Is there a complete gap above band 2 of a face-centred cubic lattice with space group Fd3̄m?

An atom in the infinite continuum has H = −∇² + V with

V = 3 [sin(x + y) sin z + cos(x − y) cos z] + [cos(2x + 2y) − cos(2x − 2y) + cyclic].

Lengths are in units of a/2π and energies of (2πħ/a)²/2m, for a cube of side a. Reciprocal vectors G = (h, j, l) have integer entries that are all even or all odd, and |G|² = h² + j² + l². Bound Δ = min E₃(k) − max E₂(k), over the whole Brillouin zone of the primitive cell. “+ cyclic” adds the two images, under x → y → z → x, of all the terms before it in its sum.

Bounds are rounded outwards (lower ones down, upper ones up), and squared distances are rounded up. Percentages and bounds on Δ come from the printed numbers, unless marked “before rounding” or “by slope”.

Term by term V ≥ −(3×2 + 1×6) = −12, and subdividing the cell proves V ≥ v = −10.3. Treated as separate oscillators (uncertified), the wells give Δ ≈ 6.2.

well at (in units of π) | per primitive cell | V | curvatures κ | quanta √(2κ) | lowest level
(1/4, 1/4, 5/4) | 2 | −10.2 | 20.2, 20.2, 20.2 | 6.36, 6.36, 6.36 | −0.7
(1/4, 1/4, 1/4) | 2 | −1.8 | 11.8, 11.8, 11.8 | 4.86, 4.86, 4.86 | 5.5

Symmetry and time reversal leave 1/48 of the zone, a polyhedron with corners Γ = (0, 0, 0), L = (1/2, 1/2, 1/2), X = (1, 0, 0), U = (1, 1/4, 1/4), K = (3/4, 3/4, 0) and W = (1, 1/2, 0), where |k|² ≤ 5/4. Plane waves up to a cutoff give upper bounds. On the rest H(k) ≥ d(G) = (|G| − |k|max)² − 10.3. If every d exceeds 1.6, subtracting Σ V|G⟩⟨G|V/(d − 1.6) over them (Schur) gives a lower matrix, whose levels below 1.6 are lower bounds at every k. Where a coarse search puts the edges, the two matrices give:

G² up to | waves | least d | E₂ at Γ | E₃ at U
8 | 27 | (√11 − 1.12)² − 10.3 ≈ −5.5 | ≤ −0.86, no lower bound | ≤ 1.54, no lower bound
16 | 65 | (√19 − 1.12)² − 10.3 ≈ 0.2 | ≤ −1.62, no lower bound | ≤ 1.19, no lower bound
27 | 169 | (√32 − 1.12)² − 10.3 ≈ 10.3 | [−1.793, −1.776] | [0.986, 1.011]
40 | 283 | (√43 − 1.12)² − 10.3 ≈ 19.3 | [−1.7823, −1.7811] | [0.9993, 1.0014]

With 283 waves, the symmetry points and corners show that Δ ≤ 1.01 + 1.79 = 2.8:

k | levels for V = 0 | lower bands, roughly | E₂ | E₃
Γ | 0, 3 (×8) | −2.6 | [−1.79, −1.78] | [1.45, 1.46]
L | 3/4 (×2), 11/4 (×6) | −2.4 | [−2.03, −2.02] | [1.16, 1.17]
X | 1 (×2), 2 (×4) | −2.2 | [−2.23, −2.22] | [1.12, 1.13]
W | 5/4 (×4) | −2.2 | [−2.23, −2.22] | [1.05, 1.06]
U | 9/8 (×3) | −2.3 | [−2.17, −2.16] | [0.99, 1.01]

In between, use that H(k) − |k|² is affine in k. Cut the domain into eight cells and freeze the two lowest states of each centre. Their top Ritz value is at least E₂ and convex in k, so the corners prove E₂ ≤ −1.32:

corners (worst 6 cells) | top Ritz value there
Γ, L, K, (1/2, 1/4, 0) | −1.32, −1.85, −1.91, −1.89
Γ, X, (1/2, 1/8, 1/8), (1/2, 1/4, 0) | −1.40, −1.91, −1.92, −1.91
Γ, L, (1/2, 1/8, 1/8), (1/2, 1/4, 0) | −1.47, −1.82, −1.89, −1.89
(1/2, 1/4, 0), L, K, W | −1.84, −1.78, −2.08, −2.09
(1/2, 1/4, 0), L, U, W | −1.84, −1.78, −2.07, −2.08
(1/2, 1/4, 0), X, U, W | −1.79, −2.12, −2.11, −2.12

For E₃, cut the domain afresh, and in each cell add to the lower matrix a large multiple of the projector on the centre's two lowest states. That has rank two, so the least eigenvalue μ is still at most E₃. For any point c, μ − |k − c|² is concave in k, so its least value at the corners bounds the whole cell. With rounded entries this gives E₃ ≥ 0.67:

corners (worst 6 cells) | μ there | c | squared distance to c | least difference
Γ, L, U, (1/2, 1/4, 0) | 1.03, 1.04, 0.90, 1.12 | (0.56, 0.14, 0.14) | 0.36, 0.27, 0.22, 0.04 | 0.67
(3/8, 3/8, 0), L, K, (1/2, 1/4, 0) | 1.12, 1.10, 0.87, 1.12 | (0.7, 0.7, 0.1) | 0.23, 0.24, 0.02, 0.26 | 0.85
Γ, X, (1/2, 1/8, 1/8), (1/2, 1/4, 0) | 1.11, 1.10, 1.20, 1.15 | (0.5, 0, 0) | 0.25, 0.25, 0.04, 0.07 | 0.85
Γ, L, (3/8, 3/8, 0), (1/2, 1/4, 0) | 1.17, 0.97, 1.13, 1.14 | (0.32, 0.32, 0.32) | 0.31, 0.10, 0.11, 0.14 | 0.86
(1/2, 1/4, 0), L, K, W | 1.08, 1.08, 0.93, 0.99 | (0.73, 0.6, 0.14) | 0.20, 0.20, 0.05, 0.11 | 0.88
(1/2, 1/4, 0), L, U, W | 1.09, 1.07, 0.96, 0.96 | (0.82, 0.46, 0.21) | 0.20, 0.19, 0.08, 0.08 | 0.88

Conversely, E₂ ≥ −1.7823 at Γ and E₃ ≤ 0.9828 at (21/32, 21/32, 0), found by the bisection below, so Δ ≤ 2.7651. The slack is the distance to that, as a share of its size. Now bisect the worst cell repeatedly, each half keeping its parent's bound if that is better. Here the corner values and distances aren't rounded. For comparison, the last column uses only that √(E + 10.3) has slope at most 1 in k, with at least as many cells.

cells | max E₂ ≤ | min E₃ ≥ | Δ ≥ | slack | time | Δ ≥, by slope
3 + 3 | −1.02 | 0.55 | 1.57 | 43% | 0.2 s | −6.51
8 + 8 | −1.32 | 0.68 | 2.00 | 28% | 0.8 s | −4.28
40 + 40 | −1.777 | 0.955 | 2.732 | 1.2% | 4.6 s | −0.72
40 + 200 | −1.7777 | 0.9801 | 2.7578 | 0.26% | 20 s | 0.97

So 2.7578 ≤ Δ ≤ 2.7651, and the gap is complete. Before rounding, the cutoff's uncertainty in the two levels behind the upper bound makes up 43% of this interval. The cells that could still hold the edges are too spread out to locate them. The oscillator estimate is about 2.2 times the gap.

The same proof at other depths gives:

V scaled by | max E₂ | min E₃ | Δ
0.25 | [2.22, 2.23] | [1.31, 1.33] | [−0.92, −0.89]
0.5 | [1.02, 1.03] | [1.40, 1.41] | [0.37, 0.39]
0.75 | [−0.33, −0.32] | [1.31, 1.32] | [1.63, 1.65]
1 | [−1.7823, −1.7777] | [0.9801, 0.9828] | [2.7578, 2.7651]

The gap opens between 0.25 and 0.5 times this depth.